Chiral Rabi model with a Stark term and a Kerr term: sixth level of a sector

A doublet (σz = ±1, σ₊ = σ₋† = |↑⟩⟨↓|) couples to untruncated oscillators a and b. In units of a's quantum,
H = a†a + b†b + 0.25σz a†a + 0.1a†²a² + 0.6(aσ₊ + a†σ₋) + 0.6(b†σ₊ + bσ₋).
Enclose the sixth-lowest eigenvalue E among the states that H connects to |0,0,↓⟩ (no quanta in a, none in b).

Bounds are rounded outwards (lower ones down, upper ones up). Gaps come from the printed numbers.

aσ₊ annihilates |0,0,↓⟩, and b†σ₊ and a†σ₋ alternately generate |0,0,↓⟩, |0,1,↑⟩, |1,1,↓⟩, |1,2,↑⟩, |2,2,↓⟩, …. In this chain d(n) = ⟨n|H|n⟩ and β(n) = ⟨n−1|H|n⟩², counting sites from 0.
|j,j,↓⟩: d(2j) = j + j − 0.25j + 0.1j(j−1) = 0.1j² + 1.65j, β(2j) = 0.36j.
|j,j+1,↑⟩: d(2j+1) = j + (j+1) + 0.25j + 0.1j(j−1) = 0.1j² + 2.15j + 1, β(2j+1) = 0.36(j+1).
Thus d = 0, 1, 1.75, 3.25, 3.7, 5.7, 5.85, 8.35, … and β = 0, 0.36, 0.36, 0.72, 0.72, 1.08, 1.08, 1.44, ….

For any weight q > 0, a link can lower the energy by at most qψ(n)² + (β/q)ψ(n−1)², by a completed square. So H ≥ diag R, with R(n) = d(n) − q(n) − β(n+1)/q(n+1) and q(0) = 0. For the tail, q(2j) = 0.64j and q(2j+1) = 0.64(j+1) give
R(2j) = 0.1j² + 1.65j − 0.64j − 0.5625 = 0.1j² + 1.01j − 0.5625,
R(2j+1) = 0.1j² + 2.15j + 1 − 0.64(j+1) − 0.5625 = 0.1j² + 1.51j − 0.2025.
Beyond site 10, R(n) ≥ R(12) = 9.0975 ≥ x = 4.903, so there the pivots of H − x, eliminated inwards by p(n) = d(n) − x − β(n+1)/p(n+1), are at least q(n). From q(11) = 3.84, rounding down:
p(10): 5.847 − 2.16/3.84 → 5.284
p(9): 6.297 − 1.8/5.284 → 5.956
p(8): 3.297 − 1.8/5.956 → 2.994
p(7): 3.447 − 1.44/2.994 → 2.966
p(6): 0.947 − 1.44/2.966 → 0.461
p(5): 0.797 − 1.08/0.461 → −1.546
p(4): −1.203 + 1.08/1.546 → −0.505
p(3): −1.653 + 0.72/0.505 → −0.228
p(2): −3.153 + 0.72/0.228 → 0.004
p(1): −3.903 − 0.36/0.004 → −93.903
p(0): −4.903 + 0.36/93.903 → −4.9
With five negative pivots, Sylvester's law of inertia allows at most five levels below x, so E ≥ 4.903.

Cutting the chain after site 10 can only raise each level (Ritz). At x = 4.905, rounding up:
p(10): 5.845 → 5.845
p(9): 6.295 − 1.8/5.845 → 5.988
p(8): 3.295 − 1.8/5.988 → 2.995
p(7): 3.445 − 1.44/2.995 → 2.965
p(6): 0.945 − 1.44/2.965 → 0.46
p(5): 0.795 − 1.08/0.46 → −1.552
p(4): −1.205 + 1.08/1.552 → −0.509
p(3): −1.655 + 0.72/0.509 → −0.24
p(2): −3.155 + 0.72/0.24 → −0.155
p(1): −3.905 + 0.36/0.155 → −1.582
p(0): −4.905 + 0.36/1.582 → −4.677
Six are negative, so E < 4.905.

Likewise, with more digits and enough sites to converge, for levels 1 to 7:
level | uncoupled | lower | upper
1 | 0 | −0.3198 | −0.3197
2 | 1 | 0.8256 | 0.8257
3 | 1.75 | 1.7454 | 1.7455
4 | 3.25 | 2.7620 | 2.7621
5 | 3.7 | 4.0469 | 4.0470
6 | 5.7 | 4.9040 | 4.9041
7 | 5.85 | 6.5132 | 6.5133
Levels 5 and 6 stay at least 0.857 apart.

Levels 5 to 7 have the mean spacing D ≈ 1.23. Each row is a separate certificate, whose pivots keep more digits than the worked ones.
last site kept | lower (pivots) | upper (chain cut there) | gap/D | time
5 | 3.36 (tail) | 6.19 | 2.3 | 5 ms
6 | 4.86 | 5.17 | 0.25 | 3 ms
7 | 4.897 | 4.940 | 0.035 | 3 ms
9 | 4.90389 | 4.90427 | 3.1e-4 | 4 ms
10 | 4.904048 | 4.904071 | 1.9e-5 | 5 ms
12 | 4.904061855 | 4.904061873 | 1.5e-8 | 5 ms
(tail): set by the least R further out.

The uncertified eigenvector's largest weights are 50% on |3,3,↓⟩, 22% on |2,2,↓⟩ and 10% on |2,3,↑⟩, with ⟨a†a⟩ ≈ 2.53, ⟨b†b⟩ ≈ 2.79 and ⟨σz⟩ ≈ −0.480.